Density-matrix bounds for SnH₃⁻ as its Sn–H bonds stretch, (8e, 7o)

The model geometry is C3v, with these bond lengths in Å: each Sn–H 1.81. Angle: H1–Sn–H2 92°. From there Sn–H1, Sn–H2 and Sn–H3 are set to r = 1.5, 1.81, 2.2, 2.6, 3.1, 3.6 and 4.5 Å, the pieces moving rigidly. At each point H is the Coulomb Hamiltonian of 8 electrons in the 7 natural orbitals of a ¹A′ CASSCF/def2-SVP (core potential on Sn) solution, with 9 inner orbitals (6 a′, 3 a″) kept full. This finite model is defined by its integrals in double precision, and its lower bounds say nothing about the continuum.

Orbitals at 1.81 Å (Cs labels; main atomic weights):
1 (a′): on Sn; Sn 5s 75%, Sn 5p 15%
2 (a′): σ(Sn–H); Sn 5p 53%, H 1s 45%
3 (a′): σ(Sn–H1); H1 1s 41%, Sn 5p 37%
4 (a″): σ(Sn–H2, Sn–H3); H2/H3 1s 62%, Sn 5p 37%
5 (a′): σ*(Sn–H1); Sn 5p 59%, H1 1s 25%
6 (a″): σ*(Sn–H2, Sn–H3); Sn 5p 59%, H2/H3 1s 38%
7 (a′): σ*(Sn–H); H 1s 45%, Sn 5p 30%

E(r) is H's lowest singlet eigenvalue, in millihartree (mEh) from −215.061 hartree. The correlation energy will mean its depth below the restricted Hartree–Fock solution of H that is reached from Φ, the closed-shell determinant of these orbitals with most weight in that state. How do the lower bounds hold up along this path, and do MP2 or coupled cluster fall below them?

Energy bounds are rounded outwards (lower ones down, upper ones up), and MP2, CCSD and CCSD(T) energies towards E. The bounds' gaps, and the percentages that follow, come from the printed numbers.

⟨H⟩ is linear in the one- and two-electron density matrices (the moments), so its minimum under conditions that every state obeys is a lower bound, here certified in interval arithmetic. The minimizing moments are called the optimum. With annihilators a, occupations n = a†a and their total N, ⟨B†B⟩ ≥ 0 for any linear combination B of monomials aa (D), a†a† (Q) or a†a (G). For aaa (T1) or a†aa (T2), the three-electron terms cancel in ⟨B†B + BB†⟩ ≥ 0. The moments are spin-invariant, and obey the sum rules ⟨X(N − 8)⟩ = ⟨XS_z⟩ = 0 for X = 1 or a†a.

Full CI gives the trial state Ψ (¹A′), which is numerically exact, so the gaps below are the lower bounds' own slack.
r | natural occupations | weight of Φ | correlation energy | E ≤
1.5 Å | 2.00 1.99 1.98 1.98 0.02 0.02 0.02 | 0.97 | 40.7 | 38.061
1.81 Å | 2.00 1.97 1.96 1.96 0.03 0.03 0.03 | 0.95 | 49.8 | −50.292
2.2 Å | 2.00 1.94 1.93 1.93 0.07 0.06 0.06 | 0.91 | 69.0 | −14.296
2.6 Å | 1.99 1.88 1.88 1.88 0.13 0.12 0.12 | 0.83 | 96.7 | 53.106
3.1 Å | 1.99 1.76 1.76 1.76 0.24 0.24 0.24 | 0.68 | 144 | 124.814
3.6 Å | 2.00 1.58 1.58 1.58 0.42 0.42 0.42 | 0.48 | 206 | 169.278
4.5 Å | 2.00 1.23 1.23 1.22 0.78 0.77 0.77 | 0.17 | 328 | 196.326

Lower bounds, with each gap as a share of the correlation energy:
r | DQ | DQG | DQG+T1 | DQG+T1+T2
1.5 Å | −2.7 (100%) | 34.52 (8.7%) | 37.154 (2.2%) | 38.046 (0.037%)
1.81 Å | −84.1 (68%) | −53.81 (7.1%) | −51.318 (2.1%) | −50.312 (0.040%)
2.2 Å | −48.0 (49%) | −17.79 (5.1%) | −15.398 (1.6%) | −14.327 (0.045%)
2.6 Å | −4.5 (60%) | 48.81 (4.4%) | 51.429 (1.7%) | 53.022 (0.087%)
3.1 Å | −10.0 (94%) | 118.09 (4.7%) | 121.56 (2.3%) | 124.474 (0.24%)
3.6 Å | −67 (115%) | 159.93 (4.5%) | 164.86 (2.1%) | 168.670 (0.30%)
4.5 Å | −123 (97%) | 191.82 (1.4%) | 195.147 (0.36%) | 196.121 (0.063%)
mean seconds | 0.06 | 0.1 | 0.2 | 1.4

Next is the DQG optimum, uncertified. An eigenvalue is the least value of a condition's mean square over B with coefficients of norm 1 (– if above −10⁻⁵).
r | DQG gap | largest difference from Ψ's occupations | T1 eigenvalue | T2 eigenvalue | gap closed by T1
1.5 Å | 3.541 | 0.0026 | −0.0029 | −0.0044 | 74%
1.81 Å | 3.518 | 0.0053 | −0.0038 | −0.0058 | 71%
2.2 Å | 3.494 | 0.0093 | −0.0058 | −0.0090 | 68%
2.6 Å | 4.296 | 0.012 | −0.0087 | −0.014 | 61%
3.1 Å | 6.724 | 0.020 | −0.020 | −0.032 | 52%
3.6 Å | 9.348 | 0.011 | −0.036 | −0.060 | 53%
4.5 Å | 4.506 | 0.067 | −0.064 | −0.11 | 74%

At 1.81 Å, Ψ has the leading weights |2222000⟩ 0.951, |2121011⟩ 0.0060, |2112101⟩ 0.0060 (digits are occupations of that point's natural orbitals, in order). The DQG optimum violates T1, for example on orbitals 1 [on Sn], 5 [σ*(Sn–H1)] and 6 [σ*(Sn–H2, Sn–H3)]. For B = a₆↑a₅↑a₁↓ (braces are anticommutators), {B†, B} = n₁↓n₅↑n₆↑ + (1−n₁↓)(1−n₅↑)(1−n₆↑) = 1 − n₁↓ − n₅↑ − n₆↑ + n₁↓n₅↑ + n₁↓n₆↑ + n₅↑n₆↑ has the mean 0.0004 in Ψ, but −0.0011 in that optimum. Alone, this inequality gains next to nothing.

That optimum also violates T2, for example on orbitals 5 [σ*(Sn–H1)], 6 [σ*(Sn–H2, Sn–H3)] and 7 [σ*(Sn–H)]. Take B₁ = a†₅↓a₇↑a₆↑ and B₂ = a†₇↓a₆↑a₅↑.
rounded mean of | Ψ | DQG
{B₁†, B₁} = (1−n₅↓)n₆↑n₇↑ + n₅↓(1−n₆↑)(1−n₇↑) = n₅↓ − n₅↓n₆↑ − n₅↓n₇↑ + n₆↑n₇↑ | 0.0094 | 0.0119
{B₂†, B₂} = n₅↑n₆↑(1−n₇↓) + (1−n₅↑)(1−n₆↑)n₇↓ | 0.0060 | 0.0034
{B₁†, B₂} = [n₆↑ + (1−n₆↑)]a†₇↑a†₇↓a₅↓a₅↑ = a†₇↑a†₇↓a₅↓a₅↑ | 0.0057 | 0.0072
In the last column the cross term's size exceeds the Cauchy–Schwarz limit √(0.0119×0.0034) = 0.0064. For B = B₁ − 2B₂, ⟨B†B + BB†⟩ = 0.0119 + 4×0.0034 − 4×0.0072 = −0.0033, against 0.0106 in Ψ. Alone, this 2×2 block gains next to nothing.

At 3.6 Å, where the DQG gap is largest in mEh, Ψ has the leading weights |2222000⟩ 0.476, |2211101⟩ 0.079, |2121110⟩ 0.079. The DQG optimum violates T2, for example on orbitals 2 [σ(Sn–H1)], 5 [σ*(Sn–H)], 6 [σ*(Sn–H1)] and 7 [σ*(Sn–H2, Sn–H3)]. Take B₁ = a†₆↓a₅↑a₂↓, B₂ = a†₇↓a₇↑a₂↓ and B₃ = a†₅↓a₆↑a₂↓.
rounded mean of | Ψ | DQG
{B₁†, B₁} = n₂↓n₅↑(1−n₆↓) + (1−n₂↓)(1−n₅↑)n₆↓ = n₆↓ + n₂↓n₅↑ − n₂↓n₆↓ − n₅↑n₆↓ | 0.197 | 0.194
{B₂†, B₂} = n₂↓n₇↑(1−n₇↓) + (1−n₂↓)(1−n₇↑)n₇↓ | 0.100 | 0.091
{B₃†, B₃} = n₂↓(1−n₅↓)n₆↑ + (1−n₂↓)n₅↓(1−n₆↑) | 0.039 | 0.011
{B₁†, B₂} = [n₂↓ + (1−n₂↓)]a†₅↑a†₇↓a₇↑a₆↓ = a†₅↑a†₇↓a₇↑a₆↓ | −0.028 | −0.032
{B₁†, B₃} = −[n₂↓ + (1−n₂↓)]a†₅↑a†₅↓a₆↓a₆↑ = −a†₅↑a†₅↓a₆↓a₆↑ | −0.041 | −0.048
{B₂†, B₃} = [n₂↓ + (1−n₂↓)]a†₅↓a†₇↑a₇↓a₆↑ = a†₅↓a†₇↑a₇↓a₆↑ | −0.028 | −0.032
For B = B₁ + B₂ + 3B₃, the last column gives ⟨B†B + BB†⟩ = 0.194 + 0.091 + 9×0.011 − 2×0.032 − 6×0.048 − 6×0.032 = −0.160, against 0.178 in Ψ. Alone, this 3×3 block gives E ≥ 160.01, closing 0.9% of the gap.

That optimum also violates T1, for example on orbitals 3 [σ(Sn–H2, Sn–H3)], 5 [σ*(Sn–H)] and 7 [σ*(Sn–H2, Sn–H3)]. Take B₁ = a₅↓a₅↑a₃↑ and B₂ = a₇↓a₇↑a₃↑.
rounded mean of | Ψ | DQG
{B₁†, B₁} = n₃↑n₅↑n₅↓ + (1−n₃↑)(1−n₅↑)(1−n₅↓) = 1 − n₃↑ − n₅↑ − n₅↓ + n₃↑n₅↑ + n₃↑n₅↓ + n₅↑n₅↓ | 0.165 | 0.162
{B₂†, B₂} = n₃↑n₇↑n₇↓ + (1−n₃↑)(1−n₇↑)(1−n₇↓) | 0.027 | 0.002
{B₁†, B₂} = [n₃↑ + (1−n₃↑)]a†₅↑a†₅↓a₇↓a₇↑ = a†₅↑a†₅↓a₇↓a₇↑ | 0.041 | 0.048
In the last column the cross term's size exceeds the Cauchy–Schwarz limit √(0.162×0.002) = 0.018. For B = B₁ − 3B₂, ⟨B†B + BB†⟩ = 0.162 + 9×0.002 − 6×0.048 = −0.108, against 0.162 in Ψ. Alone, this 2×2 block gives E ≥ 159.97, closing 0.4% of the gap.

At 4.5 Å, Ψ has the leading weights |2222000⟩ 0.168, |2121110⟩ 0.102, |2211101⟩ 0.102. The DQG optimum violates T2, for example on orbitals 2 [σ(Sn–H1)], 5 [σ*(Sn–H)], 6 [σ*(Sn–H1)] and 7 [σ*(Sn–H2, Sn–H3)]. Take B₁ = a†₆↓a₅↑a₂↓, B₂ = a†₇↓a₇↑a₂↓ and B₃ = a†₅↓a₆↑a₂↓.
rounded mean of | Ψ | DQG
{B₁†, B₁} = n₂↓n₅↑(1−n₆↓) + (1−n₂↓)(1−n₅↑)n₆↓ = n₆↓ + n₂↓n₅↑ − n₂↓n₆↓ − n₅↑n₆↓ | 0.353 | 0.277
{B₂†, B₂} = n₂↓n₇↑(1−n₇↓) + (1−n₂↓)(1−n₇↑)n₇↓ | 0.193 | 0.128
{B₃†, B₃} = n₂↓(1−n₅↓)n₆↑ + (1−n₂↓)n₅↓(1−n₆↑) | 0.046 | 0.013
{B₁†, B₂} = [n₂↓ + (1−n₂↓)]a†₅↑a†₇↓a₇↑a₆↓ = a†₅↑a†₇↓a₇↑a₆↓ | 0.010 | 0.050
{B₁†, B₃} = −[n₂↓ + (1−n₂↓)]a†₅↑a†₅↓a₆↓a₆↑ = −a†₅↑a†₅↓a₆↓a₆↑ | −0.015 | −0.072
{B₂†, B₃} = [n₂↓ + (1−n₂↓)]a†₅↓a†₇↑a₇↓a₆↑ = a†₅↓a†₇↑a₇↓a₆↑ | 0.010 | 0.050
For B = B₁ − B₂ + 2B₃, the last column gives ⟨B†B + BB†⟩ = 0.277 + 0.128 + 4×0.013 − 2×0.050 − 4×0.072 − 4×0.050 = −0.131, against 0.610 in Ψ. Alone, this 3×3 block, the better of two tried, gives E ≥ 191.93, closing 2.4% of the gap.

MP2, CCSD (iterated from the CISD amplitudes) and CCSD(T) are floating-point values for the same H, on the restricted Hartree–Fock solution that Φ relaxes to. A value below a lower bound is marked with the first rung that shows it. Unmarked values lie above E.
r | HOMO–LUMO gap (hartree) | MP2 | CCSD | CCSD(T)
1.5 Å | 0.72 | 51.1 | 38.119 | 38.076
1.81 Å | 0.62 | −32.5 | −50.182 | −50.260
2.2 Å | 0.52 | 13.6 | −14.186 | −14.292
2.6 Å | 0.43 | 95.2 | 52.981 < DQG+T1+T2 | 52.86 < DQG+T1+T2
3.1 Å | 0.33 | 189.7 | 122.98 < DQG+T1+T2 | 122.97 < DQG+T1+T2
3.6 Å | 0.25 | 259.5 | 151.2 < DQG | 152.0 < DQG
4.5 Å | 0.16 | 306.4 | 60.5 < DQG | 70.2 < DQG
CCSD is below this H's exact energy at 2.6 Å, 3.1 Å, 3.6 Å and 4.5 Å, at 4.5 Å by at least 196.121 − 60.5 = 135.621 mEh (41% of the correlation energy). CCSD(T) is below this H's exact energy at 2.6 Å, 3.1 Å, 3.6 Å and 4.5 Å, at 4.5 Å by at least 196.121 − 70.2 = 125.921 mEh (38% of the correlation energy).

One point's lower bound and another's upper bound enclose E(4.5 Å) − E(1.81 Å), which the trial energies put at 246.618.
conditions | at least | at most | width over that
DQG | 191.82 − (−50.292) = 242.112 | 196.326 − (−53.81) = 250.136 | 3.3%
DQG+T1 | 195.147 − (−50.292) = 245.439 | 196.326 − (−51.318) = 247.644 | 0.89%
DQG+T1+T2 | 196.121 − (−50.292) = 246.413 | 196.326 − (−50.312) = 246.638 | 0.091%
DQG proves that 1.81 Å is the lowest of these points in this orbital space, whereas DQ cannot rule out 3.6 Å or 4.5 Å.